Cutting planes from counting electrons and coupling spins: 8 electrons in 6 orbitals of triplet thionitrous acid with its N–O bond stretched to 1.45 Å

Triplet thionitrous acid (HNOS, SMILES SN=O), with its N–O bond stretched from 1.22 to 1.45 Å. We keep 8 electrons in 6 localized ROHF/6-31G orbitals of the triplet, and freeze the other 24. Filled in the mean field: 1 = sp(N), 2 = σ(N–O), 3 = p(S). Half filled: 4 = p(O), 5 = p(N). Empty: 6 = σ*(N–O).

H = Σ h_pq E_pq + ½ Σ (pq|rs)(E_pq E_rs − δ_qr E_ps), where E_pq = a_p†a_q + b_p†b_q, and a and b annihilate up and down electrons. Our bounds are for this finite model, defined by these rounded integrals, with h_pq = h_qp, (pq|rs) = (qp|rs) = (rs|pq) and all others zero. Repulsion integrals under 15 were replaced by their mean field. All energies are in millihartree.
h11 = −3825, h22 = −4087, h33 = −2435, h44 = −3202, h55 = −3504, h66 = −3389, h12 = −240, h13 = −50, h14 = 61, h15 = −29, h16 = −114, h23 = 54, h24 = −67, h25 = 26, h26 = −240, h34 = 59, h35 = −236, h36 = 202, h45 = 10, h46 = 18, h56 = 12
(11|11) = 728, (11|22) = 491, (11|33) = 269, (11|44) = 395, (11|55) = 571, (11|66) = 533, (22|22) = 707, (22|33) = 245, (22|44) = 568, (22|55) = 505, (22|66) = 672, (33|33) = 464, (33|44) = 205, (33|55) = 290, (33|66) = 255, (44|44) = 723, (44|55) = 378, (44|66) = 568, (55|55) = 621, (55|66) = 531, (66|66) = 689
(12|12) = 31, (14|14) = 76, (15|15) = 66, (16|16) = 40, (24|24) = 29, (25|25) = 33, (26|26) = 198, (35|35) = 16, (46|46) = 32, (56|56) = 36
(11|12) = 22, (11|14) = −113, (11|23) = −15, (11|24) = 27, (11|26) = 117, (11|35) = 53, (11|36) = −40, (11|56) = −25, (22|12) = 36, (22|14) = 33, (22|16) = 43, (22|25) = −16, (22|26) = −23, (22|34) = −22, (22|35) = 39, (22|36) = −48, (22|56) = 36, (33|14) = −25, (33|26) = 41, (33|34) = 15, (33|35) = −25, (33|36) = 28, (33|56) = −19, (44|14) = 106, (44|16) = 20, (44|23) = 17, (44|25) = −41, (44|26) = −148, (44|34) = −31, (44|35) = 22, (44|36) = −40, (44|46) = −36, (44|56) = 42, (55|12) = 19, (55|14) = −64, (55|15) = 28, (55|24) = 19, (55|25) = 33, (55|26) = 112, (55|35) = 56, (55|36) = −34, (66|12) = 31, (66|16) = 34, (66|24) = 15, (66|25) = −19, (66|34) = −20, (66|35) = 43, (66|36) = −51, (66|56) = 19
(12|16) = 27, (12|46) = −16, (14|25) = −18, (14|26) = −86, (14|46) = −15, (14|56) = 22, (15|25) = 17, (23|26) = −20, (24|26) = 18, (24|46) = −20, (25|26) = 40, (26|35) = 17, (26|46) = 25, (26|56) = −33

How far can a lower bound on the energy E of the lowest triplet be raised by linear inequalities that can be derived by hand, with no new matrix conditions? The variational 2-RDM (two-electron reduced density matrix) lower bound, or bootstrap, is a semidefinite program. Its unknowns are the one- and two-body moments (expectation values), and it minimizes ⟨H⟩ under conditions that the true state meets. The moments that it finds, the minimizer, need not be those of any state. They can be taken real, and averaged over spin rotations. For an open shell, averaging over rotations makes the program smaller but the bound weaker. We start with the sum rules ⟨N⟩ = 8, ⟨E_pq N⟩ = 8⟨E_pq⟩ and ⟨S²⟩ = 2, and with ⟨O†O⟩ ≥ 0 for every O that removes two electrons (the P condition), adds two (Q) or moves one (G). At each step we try several further conditions, and keep the cheapest that gains at least two thirds as much as the best.

For orbital 1, say, n1 = E11, m1 = 2 − n1, q1 = n1 − 1, S1 is its spin, and z1, s1 and d1 project on zero, single and double occupation. A configuration lists the number of electrons in each orbital. The upper bound comes from a truncated configuration-interaction (CI) trial state, here CI in the configurations 222110, 202112, 112211, 122210, 212210, 212111, 202211, 202121, 122201, 212102, 022112 and 112112, at −16356.731. Its main configurations, with their weights rounded down, are 222110 96.5%, 202112 1.3%, 112211 0.91%, 122210 0.49%, 212111 0.14%, 212210 0.11%. We build several such states with the help of full CI, which is affordable here, and pick one with a small error. Full CI also guides the search, by showing how much is left to gain. Numbers are computed in floating point unless they are called proved. Proved bounds are rounded outwards. Unproved energies and gains can be off by 1 in their last digit, as we round them so that they add up. Working uses the printed numbers, an expectation value given without working uses the unrounded moments, and a 0 may be a small number rounded.

Step 1. P, Q and G give −16365.352, which leaves a gap of 8.621. We show a few of the moments, rounded, in units of 10⁻⁴. We mostly pick ones that differ a lot from the trial state's, or that a test below depends on.
moment | meaning | trial state | minimizer
d6 | σ*(N–O) doubly occupied | 151 | 228
q5 | excess electrons in p(N) | −6 | 159
s5 | p(N) singly occupied | 9978 | 9819
S2·S5 | spin correlation of σ(N–O) and p(N) | 2 | 85
S5·S6 | spin correlation of p(N) and σ*(N–O) | 9 | 84
E62 | an electron from σ(N–O) to σ*(N–O) | 284 | 313
E41E62 | electrons from sp(N) to p(O) and from σ(N–O) to σ*(N–O) | 1318 | 1572
Against the trial state, the minimizer changes the terms of H that move no electrons by +16.26. Among the others, it saves most on moving two electrons from sp(N) and σ(N–O) to p(O) and σ*(N–O) (−4.38), then an electron from σ(N–O) to σ*(N–O) (−4.29), then an electron from sp(N) to p(O) (−3.69).

To find the numbered tests, we scan thousands of simple inequalities at the minimizer, and pick a few that it breaks, favouring short ones with a large estimated gain. For contrast, we sometimes add one that it meets.

(1) The spin of p(N) can couple to σ*(N–O) only while that holds one electron, and S5·S6 is −¾ in a singlet and ¼ in a triplet. So S5·S6 ≤ ¼ s6.
⟨¼ s6 − S5·S6⟩ = ¼(113) − 84 ≈ −56, which is impossible. The trial state gives 23.1. Mixing in 56/79.1 ≈ 71% of the trial state would repair it, so alone it can close at most that much of the gap.

(2) An odd number of electrons in p(N) leaves a net spin. With Y = q5 and T = 2 S2 − S5 + 2 S6, Y + 2Tz is odd, so its square is at least 1, and averaging over rotations gives 3Y² + 4T² ≥ 3.
⟨Y²⟩ = ⟨1 − s5⟩ = 10000 − 9819 = 181
⟨T²⟩ = ⟨3 s2 + ¾ s5 + 3 s6 − 4 S2·S5 + 8 S2·S6 − 4 S5·S6⟩ = 3(177) + ¾(9819) + 3(113) − 4(85) + 8(−76) − 4(84) ≈ 6950
⟨3Y² + 4T² − 3⟩ = 3(181) + 4(6950) − 30000 = −1657, which is impossible. The trial state gives 824. So alone it can close at most 1657/2481 ≈ 67% of the gap.

(3) While p(N) holds one electron, the other orbitals have spin ½ or 3/2, to make 1 in all. Then S5·S = ½(S² + S5² − (S − S5)²) is 1 or −½. So S5·S ≤ s5.
⟨S5·S⟩ = ⟨¾ s5 + S1·S5 + S2·S5 + S3·S5 + S4·S5 + S5·S6⟩ = ¾(9819) + 29 + 85 + 0 + 2410 + 84 ≈ 9972
⟨s5 − S5·S⟩ = 9819 − 9972 = −153, which is impossible. The trial state gives 0.5.

A condition's cost is its number of Lagrange multipliers: one for an equation or inequality, and r(r + 1)/2 for each spin block with r rows, which makes 2034 for P, Q and G. Its gain is the rise in the bound when we add it and solve again.
condition | cost | gain
(1) alone | 1 | 0.321
(2) alone | 1 | 0.340
(3) alone | 1 | 0.653
(1), (2) and (3) | 3 | 0.736
(3) for every choice of orbitals | 6 | 0.653
(1) for every choice of orbitals | 30 | 0.441
(2) for every choice of orbitals | 60 | 0.340
We keep (3) alone, and the gap falls to 7.968.

Step 2.
moment | meaning | trial state | minimizer
q5 | excess electrons in p(N) | −6 | 117
m2n6 | holes in σ(N–O) times electrons in σ*(N–O) | 690 | 903
q5n6 | excess electrons in p(N) times electrons in σ*(N–O) | −14 | 178
S2·S5 | spin correlation of σ(N–O) and p(N) | 2 | 73
E41E62 | electrons from sp(N) to p(O) and from σ(N–O) to σ*(N–O) | 1318 | 1533

(4) The spin of p(N) can couple to σ(N–O) only while that holds one electron. So S2·S5 ≤ ¼ s2.
⟨¼ s2 − S2·S5⟩ = ¼(173) − 73 = −29.75, which is impossible. The trial state gives 31. So alone it can close at most 29.75/60.75 ≈ 49% of the gap.

(5) An orbital that is empty or doubly occupied acts as a spin ½ (Anderson's pseudospin), which adding a pair flips. W = ¼[(n5 − 1)(n6 − 1) − (E56² + E65²)] is a product of the pseudospins of p(N) and σ*(N–O). It is ¼ or −¾ if neither is singly occupied, and otherwise 0. So W ≤ ¼(1 − s5).
⟨¼(1 − s5) − W⟩ = ⟨¼ + ¼ q5 − ¼ s5 − ¼ q5n6 + ½ E65²⟩ = 2500 + ¼(117) − ¼(9873) − ¼(178) + ½(−87) = −27, which is impossible. The trial state gives 7.3. So alone it can close at most 27/34.3 ≈ 79% of the gap.

(6) An odd number of electrons in σ(N–O), p(N) and σ*(N–O) leaves a net spin. With Y = m2 + q5 − n6 and T = S2 − S5 + S6, Y + 2Tz is odd, so 3Y² + 4T² ≥ 3.
⟨Y²⟩ = ⟨1 + m2 + n6 + 2 z2 − s5 + 2 d6 + 2 m2q5 − 2 m2n6 − 2 q5n6⟩ = 10000 + 532 + 578 + 2(179) − 9873 + 2(218) + 2(165) − 2(903) − 2(178) = 199
⟨T²⟩ = ⟨¾ s2 + ¾ s5 + ¾ s6 − 2 S2·S5 + 2 S2·S6 − 2 S5·S6⟩ = ¾(173) + ¾(9873) + ¾(142) − 2(73) + 2(−74) − 2(68) = 7211
⟨3Y² + 4T² − 3⟩ = 3(199) + 4(7211) − 30000 = −559, which is impossible. The trial state gives 516. So alone it can close at most 559/1075 ≈ 52% of the gap.

condition | cost | gain
(4) alone | 1 | 0.053
(5) alone | 1 | 0.040
(6) alone | 1 | 0.102
(2) alone | 1 | 0.064
(4) for every choice of orbitals | 30 | 0.159
(5) for every choice of orbitals | 30 | 0.040
(1) for every choice of orbitals | 30 | 0.159
(6) for every choice of orbitals | 60 | 0.102
We keep (4) for every choice of orbitals, and the gap falls to 7.809.

Step 3.
moment | meaning | trial state | minimizer
q5 | excess electrons in p(N) | −6 | 117
s5 | p(N) singly occupied | 9978 | 9871
S2·S4 | spin correlation of σ(N–O) and p(O) | 0 | 45
S2·S5 | spin correlation of σ(N–O) and p(N) | 2 | 45
E41E62 | electrons from sp(N) to p(O) and from σ(N–O) to σ*(N–O) | 1318 | 1569

(7) W = 3 S2·S6 − 5 S5·S6 vanishes unless σ*(N–O) has an unpaired electron. If only orbital 2 has one too, W ≥ −9/4, and if only 5 has, W ≥ −5/4. If both have, W is −½ in the quartet and −3 or 4 in the doublets. So W ≥ −3 s6.
⟨3 s6 + 3 S2·S6 − 5 S5·S6⟩ = 3(170) + 3(−80) − 5(43) = 55, so it holds. The trial state gives 143.

(8) Let T = S2 + S6, the spin of σ(N–O) and σ*(N–O), and R = S − T. They must couple to spin 1, so T·S = ½(S² + T² − R²) is 0 if T² = 0, and otherwise has these ranges: T² = ¾, −½ to 1; T² = 2, −1 to 2. So 4 T² − 3 T·S ≥ 0.
⟨T²⟩ = ⟨¾ s2 + ¾ s6 + 2 S2·S6⟩ = ¾(179) + ¾(170) + 2(−80) ≈ 102
⟨T·R⟩ = ⟨S1·S2 + S2·S3 + S2·S4 + S2·S5 + S1·S6 + S3·S6 + S4·S6 + S5·S6⟩ = −20 + 0 + 45 + 45 + 18 + 0 + 5 + 43 = 136
With T·S = T² + T·R, ⟨4 T² − 3 T·S⟩ = ⟨T² − 3 T·R⟩ = 102 − 3(136) = −306, which is impossible. The trial state gives 65. So alone it can close at most 306/371 ≈ 82% of the gap.

condition | cost | gain
(8) alone | 1 | 0.403
(6) alone | 1 | 0.004
(8) for every choice of orbitals | 15 | 0.403
(1) for every choice of orbitals | 30 | 0.000
(7) for every choice of orbitals | 120 | 0.000
We keep (8) alone, and the gap falls to 7.406.

One more scan finds no promising inequality that differs much from the earlier tests, so we stop.

Erdahl's T1 condition is ⟨O†O + OO†⟩ ≥ 0 for any sum O of products of three annihilators. The three-body terms cancel. T2 is like T1, but for products of a creator followed by two annihilators. T2′ extends T2 by letting each of its two squares add its own single annihilators, on any of the same orbitals, to O.
These three additions cost 32, and close 14% of the gap. Leaving out each addition in turn would lose 0.421, 0.005 and 0.403. For comparison, P, Q and G would leave 4.295 with all of T1 at a cost of 2695, or 2.226 with all of T2′ at a cost of 30201. On top of all of T2′, our inequalities would add next to nothing.

For the member of the multiplet with Sz = S, which S₊ annihilates, instead of the average over rotations, P, Q and G alone would cost 5772 and leave an energy gap of 2.739.

For the conditions that we kept, the Lagrange multipliers write H as a constant plus terms with nonnegative expectation values (a sum-of-squares certificate, too long to print). Rounding them and the trial state, checking in exact arithmetic and rounding the result outwards proves −16364.138 ≤ E ≤ −16356.730.
Evaluating the certificate in the trial state shows where the remaining gap is, rounded so as to add up: 0.491 in P, 1.480 in Q, 5.270 in G, 0.004 in (3), 0.021 in (4) for every choice of orbitals and 0.140 in (8). Full CI gives −16358.651, so 1.920 of the gap is the trial state's own error.